Temple's bound with a proved gap for a 13-site piece of the square lattice in the Hubbard model

The sites, with one orbital each, lie on a square grid:

 1   2
 3   4   5   6   7
     8   9  10  11
            12  13

The 17 nearest-neighbour bonds are 1–2, 3–4–5–6–7, 8–9–10–11, 12–13, 1–3, 2–4, 4–8, 5–9, 6–10, 7–11, 10–12 and 11–13. The Hamiltonian is H = −t Σ hᵢⱼ + U Σ nᵢ↑nᵢ↓, where hᵢⱼ = Σσ (c†ᵢσ cⱼσ + h.c.) hops along a bond. Here t = 1 and U = 4, so energies are in units of t.

With three electrons and total spin 1/2, this finite lattice model has 728 multiplets, with energies E₀ ≤ E₁ ≤ …. We bound E₀ from both sides, using only products of the Hamiltonian with vectors.

Bounds are rounded outwards: lower ones (including Temple's ρ) down, and upper ones (the mean energies) up. Differences and percentages come from the printed numbers.

Temple's inequality says that a state with mean energy m and variance σ² gives E₀ ≥ m − σ²/(ρ − m), provided that m < ρ ≤ E₁. It follows from ⟨(H − E₀)(H − ρ)⟩ ≥ 0. A Ritz value for E₁ is an upper bound, so it can't serve as ρ. But the repulsion is positive, so no level Eⱼ falls as U grows, and at U = 0 all are known. The one-electron levels are ±2.8495, ±2.2737, ±1.4898, ±1.0773, ±0.5091, ±0.2671 and 0. Listing their occupations from the lowest up, the free doublets begin:

level | occupations | energy
E₀ | 21 | −7.9727
E₁ | 12 | −7.3969
E₂ | 201 | −7.1888
E₃ | 2001 | −6.7763
E₄–E₅ | 111 | −6.6130

The free E₁ gives ρ = −7.397, but at U = 4 the best trial state has m = −7.5424847, which leaves little room. So start from E₂ ≥ −7.189 and raise U in steps, with the start and the steps planned from the numerical low spectrum up to the final U. Eⱼ ≥ x means that at most j levels lie below x, so finding i of them in a window under x leaves at most j − i below the window, there and at all larger U. Residuals verify each value to 10⁻⁴ (<0.01 s in all, without the planning).

U | known | eigenvalues found below that | conclusion
1.45 | E₂ ≥ −7.189 | −7.1924 | E₁ ≥ −7.193

So ρ = −7.193 is valid at U = 4. The trial states are Lanczos vectors grown from the free ground doublet, which has Σ⟨nᵢ↑nᵢ↓⟩ = 0.00105 + 2×0.00291 + 0.03158 + 0.02098 + 0.01924 + 0.00499 + 0.00611 + 0.01740 + 0.04994 + 0.01667 + 0.00461 + 0.00294 = 0.18133, and so m ≈ −7.9727 + 4×0.18133. The tridiagonal matrix begins with −7.25, 1.89, −0.57, −1.23, 0.17 on its diagonal and 1.54, 2.69, 2.78, 3.11 beside it. Lehmann's bound is Temple's for the vector of the same Krylov space that makes it highest. Widths are shares of the 0.295 that m gains in all.

Lanczos steps | m ≥ E₀ | σ² | ρ − m | Temple | width | Lehmann | width
0 | −7.2473 | 2.375 | 0.0543 | −51.0 | 14831% | −51.0 | 14831%
1 | −7.500 | 0.189 | 0.307 | −8.12 | 210% | −8.08 | 197%
2 | −7.530 | 0.0375 | 0.337 | −7.65 | 41% | −7.622 | 31%
3 | −7.5379 | 0.0140 | 0.3449 | −7.579 | 14% | −7.566 | 9.5%
4 | −7.540 | 0.00608 | 0.347 | −7.558 | 6.1% | −7.551 | 3.7%
6 | −7.54189 | 0.00148 | 0.34889 | −7.5462 | 1.5% | −7.5440 | 0.72%
8 | −7.54228 | 0.000481 | 0.34928 | −7.5437 | 0.48% | −7.54279 | 0.17%
10 | −7.542437 | 0.000155 | 0.349437 | −7.54289 | 0.15% | −7.54259 | 0.052%
12 | −7.542475 | 0.000035 | 0.349475 | −7.54258 | 0.036% | −7.542515 | 0.014%
15 | −7.5424847 | 0.0000034 | 0.3494847 | −7.542495 | 0.0035% | −7.542490 | 0.0018%

Taking E₀ ≈ −7.5424847, after two steps the upper bound is off by 0.012 and Temple's by 0.11. The inequality allows the admixed states to sit at ρ, 0.349 above E₀, while their typical excitation energy σ²/(m − E₀) is 0.0375/0.012 ≈ 3.1. The numerical E₁ ≈ −7.018 in place of ρ would narrow Temple's last bracket by a factor of 1.50. Temple's last bound is −7.542495, and Lehmann's best gives −7.542490 ≤ E₀ ≤ −7.5424847. This doublet is nondegenerate, with the next at least 0.3494847 higher.